Ground-state phase diagram of the 3-state Potts model on the honeycomb lattice

The infinite honeycomb lattice consists of the integer points (x, y) with x − y not divisible by 3, with metric R² = x² + xy + y². Each site has one of 3 colours s, and H = Σ J δ(sᵢ, sⱼ), counting each pair once, with couplings labelled by symmetry class.

class | R² | example | pairs per site
1 | 1 | (1,0) to (0,1) | 3/2
3 | 4 | (−1,0) to (1,0) | 3/2

Bound the ground-state energy per site, E₀, for all real J₁ and J₃.

With spatial averages P = ⟨δ(sᵢ, sⱼ)⟩, the energy per site is E = (3/2)J₁P₁ + (3/2)J₃P₃. An inequality that holds in every state of a small cluster can be averaged over all the cluster's symmetry images. That makes it a linear constraint on these moments in any configuration, periodic or not. Below, a, b, c, … are the values on a cluster's sites, in order, and brackets give the classes of their pairs.

On the 4-site cluster a (0,2), b (0,1), c (1,0), d (2,0) [ab, bc, cd in class 1; da in 3], one of a = b, b = c, c = d, d ≠ a must fail. Their failure rates obey 3(1 − P₁) + (P₃) ≥ 1, or L₁ = 2 − 3P₁ + P₃ ≥ 0.
On the 5-site cluster a (1,0), b (2,0), c (−1,1), d (0,1), e (0,2), with [ab] for δ(a, b), add these lines, whose means follow the arrows:
  3[de] + [ab] + [ad] + [cd] → 6P₁
  −3[be] → −3P₃
  [ac] + [ce] − 2[bd] → 0, in a further class 2, with R² = 3
Over 3⁵ states the least sum is −2, so L₂ = 2 + 6P₁ − 3P₃ ≥ 0.

These, with the obvious P₁ ≥ 0, P₃ ≥ 0 and 1 − P₃ ≥ 0, enclose a polygon with 5 vertices. As E is linear, its least value at a vertex bounds E₀ from below.

vertex | k with Lₖ = 0 | P₁ | P₃ | E
I | 1 | 1 | 1 | (3J₁ + 3J₃)/2
II | – | 0 | 0 | 0
III | 1 | 2/3 | 0 | J₁
IV | 2 | 1/6 | 1 | (J₁ + 6J₃)/4
V | 2 | 0 | 2/3 | J₃

Periodic structures realize these:
I: colour 1 everywhere.
II: colour 1 where x − y ≡ 1 mod 3; otherwise colour 2 (2-site cell).
III: colour 1 where x − y ≡ 1, 2 mod 6; otherwise colour 2 (4-site cell).
IV: colour 1 at (0,1), (2,1); colour 2 at (1,0), (1,2); otherwise colour 3, with periods (2,2), (−2,4) (8-site 2×2 cell).
V: colour 1 at (0,−1), (5,0), (0,1), (2,1), (1,3), (1,5); colour 2 at (−1,0), (1,0), (3,1), (5,1), (1,2), (0,5); otherwise colour 3, with periods (3,3), (−3,6) (18-site 3×3 cell).

As all 5 are realized, the bound is always exact. A realized vertex is a ground state wherever no adjacent vertex (in brackets) is lower:
I: J₁ + 3J₃ ≤ 0 (III), J₁ ≤ 0 (IV).
II: J₁ ≥ 0 (III), J₃ ≥ 0 (V).
III: J₁ + 3J₃ ≥ 0 (I), J₁ ≤ 0 (II).
IV: J₁ ≥ 0 (I), J₁ + 2J₃ ≤ 0 (V).
V: J₃ ≤ 0 (II), J₁ + 2J₃ ≥ 0 (IV).

The last table starts from the box in which each moment has its own range, and admits the Lₖ by cluster size. It counts the region's vertices and those that a structure realizes. The searches whose results were kept took 0.04 s, with candidate clusters and inequalities already listed.

inequalities | vertices | realized | relative area
none | 4 | 2 | 1.24
up to 4 sites | 4 | 3 | 1.03
up to 5 sites | 5 | 5 | 1.00